Testing the correlations of four spins 1

Let Cᵢⱼ = ⟨Sᵢ·Sⱼ⟩, with ħ = 1. Does any state have these values?
  (a) C₁₂ = −0.4, C₁₃ = −0.8, C₁₄ = −0.4, C₂₃ = −0.4, C₂₄ = −0.8, C₃₄ = −0.4
  (b) C₁₂ = −0.8, C₁₃ = 0, C₁₄ = −1, C₂₃ = −1.4, C₂₄ = 0, C₃₄ = −1
  (c) C₁₂ = −0.6, C₁₃ = −1.5, C₁₄ = 0.2, C₂₃ = −0.8, C₂₄ = −1.1, C₃₄ = −0.3
  (d) C₁₂ = −0.8, C₁₃ = 0, C₁₄ = −0.6, C₂₃ = −1.2, C₂₄ = 0, C₃₄ = −0.4

(a) Each lies in a pair's range, [−2, 1]. The total spin S of a group fixes Σ Sᵢ·Sⱼ over its pairs at [S(S+1) − Σ s(s+1)]/2, and two groups with largest spins a ≥ b have a scalar product of at least −b(a + 1). So sums of C have floors, which the tables test on each group of sites.

For three sites, the sum over all pairs is at least (0 − 3·2)/2, at S = 0. The sum from each site in turn to the rest, such as C₁₂ + C₁₃, is at least (−1)·3.
sites | all pairs ≥ −3 | each site with the rest ≥ −3
1 2 3 | −1.6 | −1.2, −0.8, −1.2
1 2 4 | −1.6 | −0.8, −1.2, −1.2
1 3 4 | −1.6 | −1.2, −1.2, −0.8
2 3 4 | −1.6 | −1.2, −0.8, −1.2

For four sites, the sum over all pairs is at least (0 − 4·2)/2, at S = 0. The sum from each site in turn to the rest, such as C₁₂ + C₁₃ + C₁₄, is at least (−1)·4. The three ways of splitting them into two pairs give sums such as C₁₃ + C₁₄ + C₂₃ + C₂₄, of at least (−2)·3.
sites | all pairs ≥ −4 | each site with the rest ≥ −4 | two against two ≥ −6
1 2 3 4 | −3.2 | −1.6, −1.6, −1.6, −1.6 | −2.4, −1.6, −2.4

All pass, which alone proves nothing. They belong to the mixture of 60% (1,3)(2,4) and 40% ↑₁↓₂↑₃↓₄, where (i,j) is a singlet and an arrow a fully polarized spin.

(b) Each lies in a pair's range, [−2, 1].

sites | all pairs ≥ −3 | each site with the rest ≥ −3
1 2 3 | −2.2 | −0.8, −2.2, −1.4
1 2 4 | −1.8 | −1.8, −0.8, −1
1 3 4 | −2 | −1, −1, −2
2 3 4 | −2.4 | −1.4, −2.4, −1

sites | all pairs ≥ −4 | each site with the rest ≥ −4 | two against two ≥ −6
1 2 3 4 | −4.2 | −1.8, −2.2, −2.4, −2 | −2.4, −4.2, −1.8

So no state has them: C₁₂ + C₁₃ + C₁₄ + C₂₃ + C₂₄ + C₃₄ = −0.8 − 1 − 1.4 − 1 = −4.2 is 5.0% beyond its floor.

(c) Each lies in a pair's range, [−2, 1].

sites | all pairs ≥ −3 | each site with the rest ≥ −3
1 2 3 | −2.9 | −2.1, −1.4, −2.3
1 2 4 | −1.5 | −0.4, −1.7, −0.9
1 3 4 | −1.6 | −1.3, −1.8, −0.1
2 3 4 | −2.2 | −1.9, −1.1, −1.4

sites | all pairs ≥ −4 | each site with the rest ≥ −4 | two against two ≥ −6
1 2 3 4 | −4.1 | −1.9, −2.5, −2.6, −1.2 | −3.2, −1.5, −3.5

So no state has them: C₁₂ + C₁₃ + C₁₄ + C₂₃ + C₂₄ + C₃₄ = −0.6 − 1.5 + 0.2 − 0.8 − 1.1 − 0.3 = −4.1 is 2.5% beyond its floor.

(d) Each lies in a pair's range, [−2, 1].

sites | all pairs ≥ −3 | each site with the rest ≥ −3
1 2 3 | −2 | −0.8, −2, −1.2
1 2 4 | −1.4 | −1.4, −0.8, −0.6
1 3 4 | −1 | −0.6, −0.4, −1
2 3 4 | −1.6 | −1.2, −1.6, −0.4

sites | all pairs ≥ −4 | each site with the rest ≥ −4 | two against two ≥ −6
1 2 3 4 | −3 | −1.4, −2, −1.6, −1 | −1.8, −3, −1.2

All pass. They belong to the mixture of 60% (2,3)↑₁↓₄ and 40% (1,2)↓₃↑₄.